Local energies of the spin-(½, 3/2) XXZ chain

Each cell n ∈ ℤ has spins aₙ and bₙ of lengths ½ and 3/2 (ħ = 1), and

H = Σₙ [aˣₙbˣₙ + aʸₙbʸₙ + bˣₙaˣₙ₊₁ + bʸₙaʸₙ₊₁ + 0.25 (aᶻₙbᶻₙ + bᶻₙaᶻₙ₊₁)].

Bound the ground-state energy per cell, e, by Barta's inequality with Jastrow functions.

Bounds are rounded outwards (lower ones down, upper ones and ⟨H⟩ up). Gaps come from the printed bounds.

Turning every aₙ by π about z leaves no positive off-diagonal element. The ground state is then nonnegative, so for any ψ > 0, e is an average of the local energy Hψ/ψ per cell over configurations, and at least its minimum. For spins of length s and z component m, put ψ = φ Π √binomial(2s, s + m). A step from m to m ± 1 then contributes s ∓ m in place of a square root. A pattern lists the sites in the order a₁, b₁, a₂, … and repeats. Single and double arrows are m = ±½ and ±3/2.

For φ = 1 the local energy is 0.375 on ↑⇑, −0.875 on ↑↑, −2.125 on ↑↓, −3.375 on ↑⇓ and −2.75 on ↑↓↑⇓, and a search of all patterns finds nothing lower than −3.375.

For φ = Πₙ u^((bᶻₙ)²), lowering aᶻₙ and raising bᶻₙ multiplies φ by u^(2bᶻₙ + 1); lowering bᶻₙ and raising aᶻₙ₊₁, by u^(−2bᶻₙ + 1) (with the values before the move).

pattern | local energy | at u = 3/2
↑⇑ | 0.375 | 0.3750
↑↑ | 0.125 − u² | −2.1250
↑↓ | −2.125 | −2.1250
↑⇓ | −0.375 − 3u⁻² | −1.7083
↑↑↑↓ | −1 − 0.5u² | −2.1250

Each piece of the local energy depends on at most two consecutive spins, so a configuration is a path through overlapping words, and the lowest is a cycle. The table shows a few, including the lowest from a search of them all, the pattern ↑↑, so e ≥ −2.125.

For φ = Πₙ u^(2 (aᶻₙbᶻₙ + bᶻₙaᶻₙ₊₁)) v^((bᶻₙ)²), lowering aᶻₙ and raising bᶻₙ multiplies φ by u^(−2bᶻₙ₋₁ − 2bᶻₙ + 2aᶻₙ₊₁ − 1) v^(2bᶻₙ + 1); lowering bᶻₙ and raising aᶻₙ₊₁, by u^(−2aᶻₙ + 2bᶻₙ + 2bᶻₙ₊₁ − 1) v^(−2bᶻₙ + 1).

pattern | local energy | at u = 13/14, v = 9/8
↑⇑ | 0.375 | 0.3750
↑↑ | 0.125 − u⁻²v² | −1.3428
↑↓ | −0.125 − 2u² | −1.8495
↑⇓ | −0.375 − 3u⁶v⁻² | −1.8945
↑↑↓↓ | −u⁻² − 0.5u⁻²v² | −1.8937
↑↓↓⇑↓↓ | −19/24 − (1/3)v² − u²v⁻² | −1.89482

With words of four spins, the search finds no cycle below the pattern ↑↓↓⇑↓↓, so e ≥ −1.8949.

For φ = Πₙ u^(2 (aᶻₙbᶻₙ + bᶻₙaᶻₙ₊₁)) v^(2 aᶻₙaᶻₙ₊₁), lowering aᶻₙ and raising bᶻₙ multiplies φ by u^(−2bᶻₙ₋₁ − 2bᶻₙ + 2aᶻₙ₊₁ − 1) v^(−2aᶻₙ₋₁ − 2aᶻₙ₊₁); lowering bᶻₙ and raising aᶻₙ₊₁, by u^(−2aᶻₙ + 2bᶻₙ + 2bᶻₙ₊₁ − 1) v^(2aᶻₙ + 2aᶻₙ₊₂).

pattern | local energy | at u = 6/7, v = 15/16
↑⇑ | 0.375 | 0.3750
↑↑ | 0.125 − u⁻²v⁻² | −1.4236
↑↓ | −0.125 − 2u²v⁻² | −1.79684
↑⇓ | −0.375 − 3u⁶v⁻² | −1.7286
↑⇑↓⇓ | −1.5u⁻²v² | −1.7944
↑↑↓↑↓↑↑⇓ | −0.875 − 1.25u² | −1.7934

With words of five spins, the search finds no cycle below the pattern ↑↓, so e ≥ −1.7969.

A matrix-product state of bond dimension 32 gives e ≤ −1.727. Each row below optimizes one factor for every product of z components of its type and of even degree. Distances count places in the order above. The factors printed above were simplified, so a row of the same type can do better. A gap is the distance to −1.727 as a fraction of |e| ≈ 1.727.

products | factors | e ≥ | gap | some lowest patterns | ⟨H⟩ in ψ | time
one site | 1 | −2.125 | 23% | ↑↓, ↓⇑, ↓↑ | −1.371 | 0.01 s
pairs, distance ≤ 1 | 3 | −1.8946 | 9.7% | ↑↑↓↓, ↑↓↓↑, ↑↓↓⇑↓↓ | −1.588 | 0.01 s
pairs, distance ≤ 2 | 5 | −1.796 | 4.0% | ↑↓, ↓↑, ↑↑↓↓ | −1.669 | 0.03 s
pairs, distance ≤ 3 | 7 | −1.781 | 3.1% | ↑↑↓↓↓↑, ↑↑↓↓↓↑↑↓↑⇓↑↓ | −1.692 | 0.1 s
pairs, distance ≤ 4 | 9 | −1.769 | 2.4% | ↓↑, ↑↑↓↓, ↑↓↓↑ | not computed | 0.9 s
degree ≤ 4, distance ≤ 2 | 13 | −1.796 | 4.0% | ↓⇑, ↓↑, ↑⇑↓⇓ | −1.659 | 0.4 s
degree ≤ 4, distance ≤ 3 | 25 | −1.770 | 2.5% | ↓↑, ↑⇑↓↓↓↓, ↑↑↑⇓↓↑ | −1.699 | 2 s

So local energies and that state give −1.769 ≤ e ≤ −1.727. The lower bound comes from the optimized factors of the row “pairs, distance ≤ 4”, by a separate certificate that is not printed. For comparison, locally translation-invariant density matrices on six spins give e ≥ −1.757 (0.5 s), a gap of 0.030, which is 1.4 times narrower than the 0.042 of local energies. Altogether, with those density matrices, −1.757 ≤ e ≤ −1.727.